Two-electron density-matrix bounds for cis-hex-3-ene-1,5-diyne (C₆H₄), (12e, 12o)

The model geometry is planar C2v, with these bond lengths in Å: C1–C2, C5–C6 1.20; C2–C3, C4–C5 1.41; C3–C4 1.33; C1–H1, C6–H4 1.05; C3–H2, C4–H3 1.09. Angles: C2–C1–H1 180°, C1–C2–C3 180°, C4–C5–C6 180°, C5–C6–H4 180°, H2–C3–C4 121°, C2–C3–C4 124°. Dihedral: C2–C3–C4–C5 0°. H is the Coulomb Hamiltonian of 12 electrons in the 12 natural orbitals of a ¹A₁ CASSCF/cc-pVDZ solution, with 14 inner orbitals (7 a₁, 7 b₂) kept full. This finite model is defined by its integrals in double precision, and its lower bounds say nothing about the continuum.

Orbitals (C2v labels; main atomic weights):
1 (a₁): σ(C3–C4); C3/C4 2p 74%, C3/C4 2s 23%
2 (b₁): π(C–C); C2/C5 2p 41%, C3/C4 2p 35%
3 (a₁): in-plane π(C1–C2, C5–C6); C1/C6 2p 50%, C2/C5 2p 49%
4 (a₂): π(C1–C2, C5–C6); C2/C5 2p 51%, C1/C6 2p 45%
5 (b₂): in-plane π(C1–C2, C5–C6); C1/C6 2p 52%, C2/C5 2p 47%
6 (b₁): π(C3–C4); C3/C4 2p 60%, C1/C6 2p 30%
7 (a₂): mixed π; C3/C4 2p 55%, C1/C6 2p 33%
8 (a₁): in-plane π*(C1–C2, C5–C6); C1/C6 2p 50%, C2/C5 2p 48%
9 (b₂): in-plane π*(C1–C2, C5–C6); C2/C5 2p 49%, C1/C6 2p 48%
10 (b₁): π*(C1–C2, C5–C6); C2/C5 2p 51%, C1/C6 2p 45%
11 (a₂): π*(C–C); C3/C4 2p 40%, C2/C5 2p 38%
12 (b₂): σ*(C3–C4); C3/C4 2p 48%, C3/C4 2s 47%

The determinant Φ with occupations |222222000000⟩ lies at −229.3951 hartree. E is H's lowest singlet eigenvalue, in millihartree (mEh) from there, and −E will be called the correlation energy. How closely does each positivity condition bound E, and what does it forbid?

Energy bounds are rounded outwards (lower ones down, upper ones up). The gaps and percentages that follow come from the printed numbers, and are rounded down where marked ≥.

⟨H⟩ is linear in the one- and two-electron density matrices (the moments), so its minimum under conditions that every state obeys is a lower bound, here certified in interval arithmetic. The minimizing moments are called the optimum. With annihilators a, occupations n = a†a and their total N, ⟨B†B⟩ ≥ 0 for any linear combination B of monomials aa (D), a†a† (Q) or a†a (G). For aaa (T1) or a†aa (T2), the three-electron terms cancel in ⟨B†B + BB†⟩ ≥ 0. The moments are spin-invariant, and obey the sum rules ⟨X(N − 12)⟩ = ⟨XS_z⟩ = 0 for X = 1 or a†a. So the 12 electrons form 21 singlet and 45 triplet pairs, as do the 12 holes. The 1,428 distinct moments fill blocks of these sizes.
operators | A₁ | A₂ | B₁ | B₂
D, Q, spin 0 | 24 | 18 | 18 | 18
D, Q, spin 1 | 12 | 18 | 18 | 18
G, spin 0 | 36 | 36 | 36 | 36
G, spin 1 | 36 | 36 | 36 | 36
T1, spin 1/2 | 143 | 143 | 143 | 143
T1, spin 3/2 | 55 | 55 | 55 | 55
T2, spin 1/2 | 432 | 432 | 432 | 432
T2, spin 3/2 | 198 | 198 | 198 | 198

H couples Φ by V = 70 mEh to a function with occupations |222220200000⟩ that lies Δ = 503 above it, so those two alone reach about Δ/2 − √(V² + Δ²/4) = −9.6. Full CI (56,928 ¹A₁ functions) gives a state Ψ with the leading weights |222222000000⟩ 0.846, |222220200000⟩ 0.016, |221212011000⟩ 0.015, |212221100010⟩ 0.0094, |222121100100⟩ 0.0071, |222112010100⟩ 0.0042 and occupations 1.984, 1.951, 1.942, 1.941, 1.938, 1.913, 0.096, 0.060, 0.060, 0.056, 0.043, 0.016. Ψ proves E ≤ −192.741 and is numerically exact, so a lower bound's gap to that is its own slack. Among cheaper upper bounds, CISD (191 functions) gives −170, CISDT (1,511 functions) gives −171 and CISDTQ (7,162 functions) gives −191.31.

In the ladder, Pauli caps each spin orbital at one electron. An eigenvalue is the least value of a condition's mean square over B with coefficients of norm 1, and the last column has those below −10⁻⁵ of the next two conditions, at each optimum.
conditions | E ≥ | gap | gap over −E | seconds | eigenvalues
D | −8176 | 7983.259 | 4142% | 1 | Q −4.8, G −28
D+Pauli | −6584 | 6391.259 | 3316% | 0.9 | Q −1.0, G −8.7
DQ | −4509 | 4316.259 | 2239% | 0.8 | G −5.0, T1 −0.50
DG | −214.2 | 21.459 | 11% | 1.3 | Q −0.034, T1 −0.035
DQG | −210.22 | 17.479 | 9.1% | 1.4 | T1 −0.010, T2 −0.019
DQG+T1 | −201.14 | 8.399 | 4.4% | 4.3 | T2 −0.0061
DQG+T2 | −194.338 | 1.597 | 0.83% | 40 | –
DQG+T1+T2 | −194.338 | 1.597 | 0.83% | 47 | –

D alone lets orbital 1 [σ(C3–C4)] hold 5.82 electrons, and Pauli closes 20% of the D gap.

The D+Pauli optimum violates Q, for example on orbital 1 [σ(C3–C4)]. For B = a†₁↑a†₁↓, B†B = (1−n₁↑)(1−n₁↓) = 1 − n₁↑ − n₁↓ + n₁↑n₁↓ has the mean 0.003 in Ψ, but −0.998 in that optimum. In all, Q closes 32% of the D+Pauli gap. Imposing this inequality alone gives E ≥ −6236, or 17% of the gain from Q.

The DQ optimum violates G, for example on orbitals 5 [in-plane π(C1–C2, C5–C6)] and 11 [π*(C–C)]. For B = a†₅↑a₁₁↑, B†B = (1−n₅↑)n₁₁↑ = n₁₁↑ − n₅↑n₁₁↑ has the mean 0.002 in Ψ, but −1.650 in that optimum. In all, G closes 99.6% of the DQ gap. Imposing this inequality alone gains next to nothing. All of G on these 2 orbitals gains next to nothing.

The DG optimum violates Q, for example on orbitals 3 [in-plane π(C1–C2, C5–C6)], 6 [π(C3–C4)] and 7 [mixed π]. Take B₁ = a†₇↑a†₇↓, B₂ = a†₆↑a†₆↓ and B₃ = a†₃↑a†₃↓.
rounded mean of | Ψ | DG
B₁†B₁ = (1−n₇↑)(1−n₇↓) = 1 − n₇↑ − n₇↓ + n₇↑n₇↓ | 0.929 | 0.922
B₂†B₂ = (1−n₆↑)(1−n₆↓) = 1 − n₆↑ − n₆↓ + n₆↑n₆↓ | 0.023 | 0.032
B₃†B₃ = (1−n₃↑)(1−n₃↓) = 1 − n₃↑ − n₃↓ + n₃↑n₃↓ | 0.009 | 0.003
B₁†B₂ = a₇↓a₇↑a†₆↑a†₆↓ = a†₆↑a†₆↓a₇↓a₇↑ | −0.127 | −0.161
B₁†B₃ = a₇↓a₇↑a†₃↑a†₃↓ = a†₃↑a†₃↓a₇↓a₇↑ | −0.005 | −0.014
B₂†B₃ = a₆↓a₆↑a†₃↑a†₃↓ = a†₃↑a†₃↓a₆↓a₆↑ | 0.001 | −0.009
For B = B₁ + 4B₂ + 4B₃, the last column gives ⟨B†B⟩ = 0.922 + 16×0.032 + 16×0.003 − 8×0.161 − 8×0.014 − 32×0.009 = −0.206, against 0.417 in Ψ. In all, Q closes 19% of the DG gap. Imposing this 3×3 block alone gains next to nothing. All of Q on these 3 orbitals gains next to nothing.

The DQG optimum violates T1, for example on orbitals 2 [π(C–C)], 4 [π(C1–C2, C5–C6)], 7 [mixed π], 10 [π*(C1–C2, C5–C6)] and 11 [π*(C–C)]. Take B₁ = a₁₁↑a₇↑a₄↑ and B₂ = a₁₀↑a₇↑a₂↑ (braces are anticommutators).
rounded mean of | Ψ | DQG
{B₁†, B₁} = n₄↑n₇↑n₁₁↑ + (1−n₄↑)(1−n₇↑)(1−n₁₁↑) = 1 − n₄↑ − n₇↑ − n₁₁↑ + n₄↑n₇↑ + n₄↑n₁₁↑ + n₇↑n₁₁↑ | 0.013 | 0.004
{B₂†, B₂} = n₂↑n₇↑n₁₀↑ + (1−n₂↑)(1−n₇↑)(1−n₁₀↑) | 0.007 | 0.004
{B₁†, B₂} = [n₇↑ + (1−n₇↑)]a†₄↑a†₁₁↑a₁₀↑a₂↑ = a†₄↑a†₁₁↑a₁₀↑a₂↑ | 0.006 | 0.009
In the last column the cross term's size exceeds the Cauchy–Schwarz limit √(0.004×0.004) = 0.004. For B = B₁ − B₂, ⟨B†B + BB†⟩ = 0.004 + 0.004 − 2×0.009 = −0.010, against 0.008 in Ψ. In all, T1 closes 52% of the DQG gap. Imposing this 2×2 block alone gives E ≥ −210.09, or 1.4% of the gain from T1. All of T1 on these 5 orbitals gives E ≥ −209.98, or 2.6% of that gain.

The DQG optimum violates T2, for example on orbitals 3, 5 [in-plane π(C1–C2, C5–C6)], 7 [mixed π] and 8, 9 [in-plane π*(C1–C2, C5–C6)]. Take B₁ = a†₇↓a₉↑a₅↑ and B₂ = a†₇↓a₈↑a₃↑.
rounded mean of | Ψ | DQG
{B₁†, B₁} = n₅↑(1−n₇↓)n₉↑ + (1−n₅↑)n₇↓(1−n₉↑) = n₇↓ − n₅↑n₇↓ + n₅↑n₉↑ − n₇↓n₉↑ | 0.0139 | 0.0175
{B₂†, B₂} = n₃↑(1−n₇↓)n₈↑ + (1−n₃↑)n₇↓(1−n₈↑) | 0.0146 | 0.0070
{B₁†, B₂} = [(1−n₇↓) + n₇↓]a†₅↑a†₉↑a₈↑a₃↑ = a†₅↑a†₉↑a₈↑a₃↑ | −0.0131 | −0.0132
In the last column the cross term's size exceeds the Cauchy–Schwarz limit √(0.0175×0.0070) = 0.0111. For B = B₁ + 2B₂, ⟨B†B + BB†⟩ = 0.0175 + 4×0.0070 − 4×0.0132 = −0.0073, against 0.0199 in Ψ. In all, T2 closes 91% of the DQG gap. Imposing this 2×2 block alone gains next to nothing. All of T2 on these 5 orbitals gives E ≥ −210.17, or 0.3% of the gain from T2.

The DQG+T1 optimum violates T2, for example on orbitals 1 [σ(C3–C4)], 4 [π(C1–C2, C5–C6)], 6 [π(C3–C4)], 7 [mixed π], 8, 9 [in-plane π*(C1–C2, C5–C6)], 11 [π*(C–C)] and 12 [σ*(C3–C4)]. Take B₁ = a†₄↓a₁₂↑a₈↑, B₂ = a†₆↓a₁₂↑a₉↑, B₃ = a†₁₁↓a₁₂↑a₁↑ and B₄ = a†₇↓a₁₂↑a₁↑.
rounded mean of | Ψ | DQG+T1
{B₁†, B₁} = (1−n₄↓)n₈↑n₁₂↑ + n₄↓(1−n₈↑)(1−n₁₂↑) = n₄↓ − n₄↓n₈↑ − n₄↓n₁₂↑ + n₈↑n₁₂↑ | 0.93771 | 0.93600
{B₂†, B₂} = (1−n₆↓)n₉↑n₁₂↑ + n₆↓(1−n₉↑)(1−n₁₂↑) | 0.92437 | 0.92310
{B₃†, B₃} = n₁↑(1−n₁₁↓)n₁₂↑ + (1−n₁↑)n₁₁↓(1−n₁₂↑) | 0.00099 | 0.00101
{B₄†, B₄} = n₁↑(1−n₇↓)n₁₂↑ + (1−n₁↑)n₇↓(1−n₁₂↑) | 0.00089 | 0.00086
{B₁†, B₂} = −[n₁₂↑ + (1−n₁₂↑)]a†₆↓a†₈↑a₉↑a₄↓ = −a†₆↓a†₈↑a₉↑a₄↓ | 0.00263 | 0.00088
{B₁†, B₃} = −[n₁₂↑ + (1−n₁₂↑)]a†₈↑a†₁₁↓a₄↓a₁↑ = −a†₈↑a†₁₁↓a₄↓a₁↑ | 0.00397 | 0.01310
{B₁†, B₄} = [n₁₂↑ + (1−n₁₂↑)]a†₇↓a†₈↑a₄↓a₁↑ = a†₇↓a†₈↑a₄↓a₁↑ | −0.00350 | −0.01420
{B₂†, B₃} = −[n₁₂↑ + (1−n₁₂↑)]a†₉↑a†₁₁↓a₆↓a₁↑ = −a†₉↑a†₁₁↓a₆↓a₁↑ | 0.00822 | 0.01066
{B₂†, B₄} = [n₁₂↑ + (1−n₁₂↑)]a†₇↓a†₉↑a₆↓a₁↑ = a†₇↓a†₉↑a₆↓a₁↑ | −0.01039 | −0.01588
{B₃†, B₄} = −[n₁↑n₁₂↑ − (1−n₁↑)(1−n₁₂↑)]a†₇↓a₁₁↓ = (1 − n₁↑ − n₁₂↑)a†₇↓a₁₁↓ | 0.00009 | 0.00023
For B = B₁ + B₂ − 24B₃ + 32B₄, the last column gives ⟨B†B + BB†⟩ = 0.93600 + 0.92310 + 576×0.00101 + 1024×0.00086 + 2×0.00088 − 48×0.01310 − 64×0.01420 − 48×0.01066 − 64×0.01588 − 1536×0.00023 = −0.09562, against 1.73662 in Ψ. In all, T2 closes 81% of the DQG+T1 gap. Imposing this 4×4 block alone gains next to nothing. All of T2 on these 8 orbitals gives E ≥ −200.99, or 2.2% of the gain from T2.

The optima's moments, here and above, are uncertified. In this selection, n with no arrow counts both spins, and S is an orbital's spin.
rounded mean of | Ψ | DQG+T1+T2 | DQG+T1 | DQG | DQ
n₁ | 1.984 | 1.983 | 1.981 | 1.980 | 1.000
n₂ | 1.951 | 1.950 | 1.949 | 1.945 | 1.000
n₃ | 1.942 | 1.941 | 1.938 | 1.937 | 1.000
n₄ | 1.941 | 1.939 | 1.935 | 1.931 | 1.000
n₅ | 1.938 | 1.936 | 1.932 | 1.930 | 1.000
n₆ | 1.913 | 1.911 | 1.904 | 1.889 | 1.000
n₇ | 0.096 | 0.098 | 0.109 | 0.123 | 1.000
n₈ | 0.060 | 0.062 | 0.066 | 0.067 | 1.000
n₉ | 0.060 | 0.062 | 0.065 | 0.065 | 1.000
n₁₀ | 0.056 | 0.058 | 0.061 | 0.064 | 1.000
n₁₁ | 0.043 | 0.044 | 0.044 | 0.048 | 1.000
n₁₂ | 0.016 | 0.016 | 0.017 | 0.019 | 1.000
a†₇↑a†₇↓a₆↓a₆↑ | −0.127 | −0.128 | −0.129 | −0.158 | 0.000
a†₉↑a†₉↓a₅↓a₅↑ | −0.069 | −0.070 | −0.076 | −0.075 | 0.000
a†₈↑a†₈↓a₅↓a₅↑ | −0.067 | −0.068 | −0.067 | −0.069 | 0.000
S₃·S₅ | −0.013 | −0.014 | −0.014 | −0.014 | 0.000
S₈·S₉ | −0.013 | −0.014 | −0.013 | −0.012 | 0.000

So −194.338 ≤ E ≤ −192.741. CISD provably holds at least 170/210.22 ≥ 80.8% of the correlation energy by DQG, and 170/194.338 ≥ 87.4% by DQG+T1+T2.